Kerr modes with hopping on a square with a triangular roof

The a are boson annihilation operators, with no limit on the numbers n = a†a. Enclose the lowest eigenvalue E₀ of
  (a) H = 4a₁†a₁ + 4a₂†a₂ + 4a₃†a₃ + 4a₄†a₄ + 2a₅†a₅ + 3a₁†²a₁² + 3a₂†²a₂² + 3a₃†²a₃² + 3a₄†²a₄² + 2a₅†²a₅² − (3a₂†a₁ + 2a₄†a₁ + 4a₅†a₁ + 8a₁² + 2a₃†a₂ + 4a₅†a₂ + 8a₂² + 3a₄†a₃ + 4a₃² + 4a₄² + 6a₅² + h.c.)
  (b) H = −8a₁†a₁ + 2a₂†a₂ + 2a₃†a₃ + 2a₄†a₄ + 2a₅†a₅ + 2a₁†²a₁² + a₂†²a₂² + a₃†²a₃² + 2a₄†²a₄² + 2a₅†²a₅² − (6a₂†a₁ + 6a₄†a₁ + 6a₅†a₁ + 12a₁² + 4a₃†a₂ + 4a₅†a₂ + 3a₂² + 6a₄†a₃ + 3a₃² + 4a₄² + 4a₅² + h.c.)
  (c) H = 4a₁†a₁ + 4a₂†a₂ + 4a₃†a₃ + 4a₄†a₄ + 2a₅†a₅ + 3a₁†²a₁² + 3a₂†²a₂² + a₃†²a₃² + a₄†²a₄² + a₅†²a₅² − (a₂†a₁ + 2a₄†a₁ + a₅†a₁ + 4a₁² + 2a₃†a₂ + a₅†a₂ + 4a₂² + a₄†a₃ + 4a₃² + 4a₄² + 8a₅² + h.c.)

Bounds are rounded outwards (lower ones down, upper ones up). Percentages come from the rounded numbers as printed.

(a) With |A|² = A†A, put each term that changes the n's into a square:
  3|a₁ − a₂|² = 3a₁†a₁ + 3a₂†a₂ − (3a₂†a₁ + h.c.)
  (1/6)|3a₁ − 4a₄|² = (3/2)a₁†a₁ + (8/3)a₄†a₄ − (2a₄†a₁ + h.c.)
  4|a₁ − a₅|² = 4a₁†a₁ + 4a₅†a₅ − (4a₅†a₁ + h.c.)
  (1/6)|3a₂ − 4a₃|² = (3/2)a₂†a₂ + (8/3)a₃†a₃ − (2a₃†a₂ + h.c.)
  4|a₂ − a₅|² = 4a₂†a₂ + 4a₅†a₅ − (4a₅†a₂ + h.c.)
  3|a₃ − a₄|² = 3a₃†a₃ + 3a₄†a₄ − (3a₄†a₃ + h.c.)
  (4/7)|−7 + 2a₁²|² = 28 + (16/7)a₁†²a₁² − (8a₁² + h.c.)
  (4/7)|−7 + 2a₂²|² = 28 + (16/7)a₂†²a₂² − (8a₂² + h.c.)
  (2/3)|−3 + 2a₃²|² = 6 + (8/3)a₃†²a₃² − (4a₃² + h.c.)
  (2/3)|−3 + 2a₄²|² = 6 + (8/3)a₄†²a₄² − (4a₄² + h.c.)
  (1/3)|−9 + 2a₅²|² = 27 + (4/3)a₅†²a₅² − (6a₅² + h.c.)
Since a†²a² = n(n − 1), what is left is −95 and a function of each whole number n:
  (5/7)n₁(n₁ − 1) − (9/2)n₁ ≥ −66/7, at n₁ = 4
  (5/7)n₂(n₂ − 1) − (9/2)n₂ ≥ −66/7, at n₂ = 4
  (1/3)n₃(n₃ − 1) − (5/3)n₃ ≥ −3, at n₃ = 3
  (1/3)n₄(n₄ − 1) − (5/3)n₄ ≥ −3, at n₄ = 3
  (2/3)n₅(n₅ − 1) − 6n₅ ≥ −50/3, at n₅ = 5
The squares are nonnegative, so adding all this gives E₀ ≥ −2867/21 ≥ −136.5239.

For an upper bound, take coherent states with α = (1.8, 1.8, 1.2, 1.2, 2), which replace each a and a† by its α. Then ⟨H⟩ = 4·3.24 + 4·3.24 + 4·1.44 + 4·1.44 + 2·4 + 3·10.4976 + 3·10.4976 + 3·2.0736 + 3·2.0736 + 2·16 − 6·3.24 − 4·2.16 − 8·3.6 − 16·3.24 − 4·2.16 − 8·3.6 − 16·3.24 − 6·1.44 − 8·1.44 − 8·1.44 − 12·4 = −124.8128.

Hence −136.5239 ≤ E₀ ≤ −124.8128, a gap of 9.4% of the trial energy's depth below the vacuum (at 0).

(b) Take
  6|a₁ − a₂|² = 6a₁†a₁ + 6a₂†a₂ − (6a₂†a₁ + h.c.)
  |2a₁ − 3a₄|² = 4a₁†a₁ + 9a₄†a₄ − (6a₄†a₁ + h.c.)
  |2a₁ − 3a₅|² = 4a₁†a₁ + 9a₅†a₅ − (6a₅†a₁ + h.c.)
  4|a₂ − a₃|² = 4a₂†a₂ + 4a₃†a₃ − (4a₃†a₂ + h.c.)
  (1/3)|3a₂ − 4a₅|² = 3a₂†a₂ + (16/3)a₅†a₅ − (4a₅†a₂ + h.c.)
  6|a₃ − a₄|² = 6a₃†a₃ + 6a₄†a₄ − (6a₄†a₃ + h.c.)
  |−12 + a₁²|² = 144 + a₁†²a₁² − (12a₁² + h.c.)
  (3/8)|−8 + a₂²|² = 24 + (3/8)a₂†²a₂² − (3a₂² + h.c.)
  (3/7)|−7 + a₃²|² = 21 + (3/7)a₃†²a₃² − (3a₃² + h.c.)
  (4/5)|−5 + a₄²|² = 20 + (4/5)a₄†²a₄² − (4a₄² + h.c.)
  (4/5)|−5 + a₅²|² = 20 + (4/5)a₅†²a₅² − (4a₅² + h.c.)
What is left is −229 and
  n₁(n₁ − 1) − 22n₁ ≥ −132, at n₁ = 11
  (5/8)n₂(n₂ − 1) − 11n₂ ≥ −54, at n₂ = 9
  (4/7)n₃(n₃ − 1) − 8n₃ ≥ −32, at n₃ = 7
  (6/5)n₄(n₄ − 1) − 13n₄ ≥ −42, at n₄ = 6
  (6/5)n₅(n₅ − 1) − (37/3)n₅ ≥ −38, at n₅ = 6
So E₀ ≥ −527.

For an upper bound, take coherent states with α = (3.4, 3, 2.6, 2.4, 2.2). Then ⟨H⟩ = −8·11.56 + 2·9 + 2·6.76 + 2·5.76 + 2·4.84 + 2·133.6336 + 81 + 45.6976 + 2·33.1776 + 2·23.4256 − 12·10.2 − 12·8.16 − 12·7.48 − 24·11.56 − 8·7.8 − 8·6.6 − 6·9 − 12·6.24 − 6·6.76 − 8·5.76 − 8·4.84 = −489.5488.

Hence −527 ≤ E₀ ≤ −489.5488, a gap of 7.7% of the trial energy's depth below the vacuum (at 0).

(c) Take
  |a₁ − a₂|² = a₁†a₁ + a₂†a₂ − (a₂†a₁ + h.c.)
  2|a₁ − a₄|² = 2a₁†a₁ + 2a₄†a₄ − (2a₄†a₁ + h.c.)
  |a₁ − a₅|² = a₁†a₁ + a₅†a₅ − (a₅†a₁ + h.c.)
  2|a₂ − a₃|² = 2a₂†a₂ + 2a₃†a₃ − (2a₃†a₂ + h.c.)
  |a₂ − a₅|² = a₂†a₂ + a₅†a₅ − (a₅†a₂ + h.c.)
  |a₃ − a₄|² = a₃†a₃ + a₄†a₄ − (a₄†a₃ + h.c.)
  (1/3)|−4 + 3a₁²|² = 16/3 + 3a₁†²a₁² − (4a₁² + h.c.)
  (1/3)|−4 + 3a₂²|² = 16/3 + 3a₂†²a₂² − (4a₂² + h.c.)
  |−4 + a₃²|² = 16 + a₃†²a₃² − (4a₃² + h.c.)
  |−4 + a₄²|² = 16 + a₄†²a₄² − (4a₄² + h.c.)
  |−8 + a₅²|² = 64 + a₅†²a₅² − (8a₅² + h.c.)
What is left is −320/3 and
  nothing on site 1
  nothing on site 2
  n₃ ≥ 0, at n₃ = 0
  n₄ ≥ 0, at n₄ = 0
  nothing on site 5
So E₀ ≥ −320/3 ≥ −106.6667.

For an upper bound, take coherent states with α = (1.2, 1.2, 1.8, 1.8, 2.8). Then ⟨H⟩ = 4·1.44 + 4·1.44 + 4·3.24 + 4·3.24 + 2·7.84 + 3·2.0736 + 3·2.0736 + 10.4976 + 10.4976 + 61.4656 − 2·1.44 − 4·2.16 − 2·3.36 − 8·1.44 − 4·2.16 − 2·3.36 − 8·1.44 − 2·3.24 − 8·3.24 − 8·3.24 − 16·7.84 = −92.3776.

Hence −106.6667 ≤ E₀ ≤ −92.3776, a gap of 15% of the trial energy's depth below the vacuum (at 0).